Heat-bath dynamics of the Blume–Emery–Griffiths chain

Each site of an infinite chain has a spin +, 0 or −. A configuration's weight has a factor 2 for each bond ++ or −−, 1/4 for each bond +− or −+ and 2 for each spin 0. At rate 1 each site is redrawn given all the others. Bound the generator's gap Δ in equilibrium.

All bounds are rounded outwards (lower ones down, upper ones up). The percentage width comes from the printed bounds, as does the percentage after “at least”, which is rounded down.

Minus the generator is H = Σhᵢ, with projectors hᵢ = 1 − (conditional average over site i). In each context, with a dot for that site, the odds of +:0:− are
64:32:1 in +·+
8:8:1 in +·0 0·+
1:4:1 in +·− −·+
1:2:1 in 0·0
1:8:8 in 0·− −·0
1:32:64 in −·−

Path coupling gives Δ ≥ κ if a one-site difference between two copies always heals faster, by κ, than it spreads. The difference heals at rate 1, and spreads at the total variation by which it shifts a neighbour's law. When the site beyond is +, 0, −, that is:
difference | either side | worst total
+/0 | 312/1649, 15/68, 31/102 | 31/51
+/− | 287/582, 7/17, 287/582 | 287/291
0/− | 31/102, 15/68, 312/1649 | 31/51
So κ = 1 − 287/291 = 4/291.

On 2 free sites (in parentheses) between fixed ones, the nonzero blocks of H are
+(++,+0,+−,0+,00,0−,−+,−0,−−)+ (and 1 more with this spectrum): characteristic polynomial x(x − 2)⁴(9894x² − 16849x + 7011)(9894x² − 22727x + 12889), eigenvalues 0, 0.723, 0.980, 1.02, 1.28, …
+(++,+0,+−,0+,00,0−,−+,−0,−−)0 (and 3 more with this spectrum): eigenvalues 0, 0.636, 0.977, 1.02, 1.36, …
+(++,+0,+−,0+,00,0−,−+,−0,−−)− (and 1 more with this spectrum): characteristic polynomial x(x − 2)⁴(9894x² − 16301x + 6351)(9894x² − 23275x + 13325), eigenvalues 0, 0.632, 0.985, 1.02, 1.37, …
0(++,+0,+−,0+,00,0−,−+,−0,−−)0: [[72,−32,−4,−32,0,0,−4,0,0], [−32,87,−4,0,−34,0,0,−17,0], [−32,−32,128,0,0,−32,0,0,−32], [−32,0,0,87,−34,−17,−4,0,0], [0,−17,0,−17,68,−17,0,−17,0], [0,0,−4,−17,−34,87,0,0,−32], [−32,0,0,−32,0,0,128,−32,−32], [0,−17,0,0,−34,0,−4,87,−32], [0,0,−4,0,0,−32,−4,−32,72]]/68, eigenvalues 0, 10/17, 33/34, 35/34, 24/17, …

A short certificate, checked exactly, is M = {h₁,h₂} + ΣᵢΣ_P aᵢ(P) Pᵢ ≥ 0, where h = ΣP, with one projector P for each context:
context | a₁, a₂ | 1 − Σa
+·+, +·0, +·−, 0·0, −·+, −·− | 0.4, 0.4 | 0.2
0·+, 0·− | 0.45, 0.35 | 0.2
−·0 | 0.35, 0.45 | 0.2
The anticommutators have total weight 1 at distance 1, as in H², and farther terms commute and have products ≥ 0. So the translates of M add up to at most H² − 0.2H, and Δ ≥ 0.2.

The transfer matrix on +, 0, − is [[8,8,1], [4,8,4], [1,8,8]]/4. From (4x − 7)(4x² − 17x + 2) = 0 its top eigenvalue is (17 + √257)/8, with left vector (1, 1.879, 1) and right (1, 0.9395, 1). Unrounded, these give P(++) = 0.129, P(+0) = 0.121, P(+−) = 0.0161, P(0+) = 0.121, P(00) = 0.227, P(0−) = 0.121, P(−+) = 0.0161, P(−0) = 0.121, P(−−) = 0.129, which add up to 1 before rounding.

Upper bounds. A test function Σₓe^(ikx)uₓ gives Δ ≤ f/S, its Dirichlet form over its variance, per site. Below, [w] is 1 where the string w occurs and 0 elsewhere. For u = spin at k = 0, f sums probability × rate × |change|² over one direction of each move that contributes: +(0→+)+ 0.0312 × 64/97 × 1; +(0→+)0 0.0585 × 8/17 × 1; +(0→+)− 0.0312 × 1/6 × 1; +(−→+)+ 0.000974 × 64/97 × 4; +(−→+)0 0.00732 × 8/17 × 4; +(−→+)− 0.00779 × 1/6 × 4; +(−→0)+ 0.000974 × 32/97 × 1; +(−→0)0 0.00732 × 8/17 × 1; +(−→0)− 0.00779 × 2/3 × 1; 0(0→+)+ 0.0585 × 8/17 × 1; 0(0→+)0 0.110 × 1/4 × 1; 0(0→+)− 0.0585 × 1/17 × 1; 0(−→+)+ 0.00732 × 8/17 × 4; 0(−→+)0 0.0550 × 1/4 × 4; 0(−→+)− 0.0585 × 1/17 × 4; 0(−→0)+ 0.00732 × 8/17 × 1; 0(−→0)0 0.0550 × 1/2 × 1; 0(−→0)− 0.0585 × 8/17 × 1; −(0→+)+ 0.0312 × 1/6 × 1; −(0→+)0 0.0585 × 1/17 × 1; −(0→+)− 0.0312 × 1/97 × 1; −(−→+)+ 0.00779 × 1/6 × 4; −(−→+)0 0.0585 × 1/17 × 4; −(−→+)− 0.0623 × 1/97 × 4; −(−→0)+ 0.00779 × 2/3 × 1; −(−→0)0 0.0585 × 8/17 × 1; −(−→0)− 0.0623 × 32/97 × 1. S is the Fourier sum of the covariances at all distances, and both come from unrounded values. The best few distinct bounds from each length of string, with k the best multiple of π/2 or π/3 for each u:
u | mean | covariance at distance 0, 1, … | k | S | f | Δ ≤
spin | 0 | 0.531, 0.225, 0.0954 | 0 | 1.313 | 0.3671 | 0.280
[+] | 0.266 | 0.195, 0.0581, 0.0239 | 0 | 0.3942 | 0.1522 | 0.387
[0] | 0.469 | 0.249, 0.00730, 0.000214 | 0 | 0.2641 | 0.2415 | 0.915
[+] − [0] | −0.203 | 0.693, 0.0727, 0.0243 | 0 | 0.922 | 0.635 | 0.689
[++] | 0.129 | 0.112, 0.0458, 0.0136 | 0 | 0.2504 | 0.1598 | 0.639
[+0] | 0.121 | 0.106, −0.0146, −0.000428 | 0 | 0.0762 | 0.0863 | 1.14
[+++] | 0.0623 | 0.0584, 0.0263, 0.0107 | 0 | 0.1435 | 0.1291 | 0.900
[++0] | 0.0585 | 0.0551, −0.00343, −0.00343 | 0 | 0.0412 | 0.0521 | 1.27
Optimizing u on 2, 3, 4, 5 sites (6, 18, 54, 162 parameters, 0.1 s) gives Δ ≤ 0.2795, 0.2782, 0.2781, 0.2781 at k = 0.

Lower bounds. Let εₘ be the least nonzero level of m consecutive terms with the worst fixed boundary. Terms more than 1 apart commute, so their products are ≥ 0, and ‖h‖ ≤ 1. Squaring the block and adding its translates, as Knabe did, then gives Δ ≥ (mεₘ − 1)/(m − 1). Gosset and Mozgunov's weights j(m + 1 − j) on the terms give (35/32)(ε₅ − 1/7) at m = 5. More flexibly, a semidefinite program makes Σᵢⱼhᵢhⱼ/(m − |i − j|) − γΣhᵢ/m + Y⊗1 − 1⊗Y ≥ 0 on the block, where Y acts on the excited states of m − 1 terms, within each class of strings that they connect. Over all translates Y cancels and only distant products are missing, so H² ≥ γH and Δ ≥ γ.
m | largest matrix | εₘ ≥ | that boundary | Knabe | Gosset–Mozgunov | unknowns in Y | γ | seconds
2 | 9 | 10/17 | 0…0 | 3/17 | 3/17 | 27 | 0.224 | 0.03
3 | 27 | 0.4526 | 0…0 | 0.1789 | 0.211 | 324 | 0.266 | 0.1
4 | 81 | 0.3916 | 0…0 | 0.1888 | 0.228 | 3159 | 0.2759 | 12
5 | 243 | 0.3584 | 0…0 | 0.198 | 0.235 | – | not run | 0.4

What mattered at m = 3. Each version of that inequality is limited by a worst block state (uncertified), whose products at distance 0, 1, … add up to about the best γ, in units of its energy. With Y = 0 it has 25, 50, 25% of its energy on successive terms, whereas Y forces equal shares.
version | % of its energy in the leading contexts | products by distance | γ
Y = 0 | 0·0: 44, +·0: 11, 0·+: 11, 0·−: 11, the rest: 21 (100% in all before rounding) | 1.000, −0.822, 0.003 | 0.181
no products beyond distance 1 | 0·0: 34, +·0: 12, 0·+: 12, 0·−: 12, the rest: 30 | 1.000, −0.740 | 0.259
full | 0·0: 31, +·0: 12, 0·+: 12, 0·−: 12, the rest: 33 | 1.000, −0.734, 0.0004 | 0.266

So 0.2759 ≤ Δ ≤ 0.2781, a width of 0.79% of the upper bound. The level ε₅ exceeds Δ by at least 28%.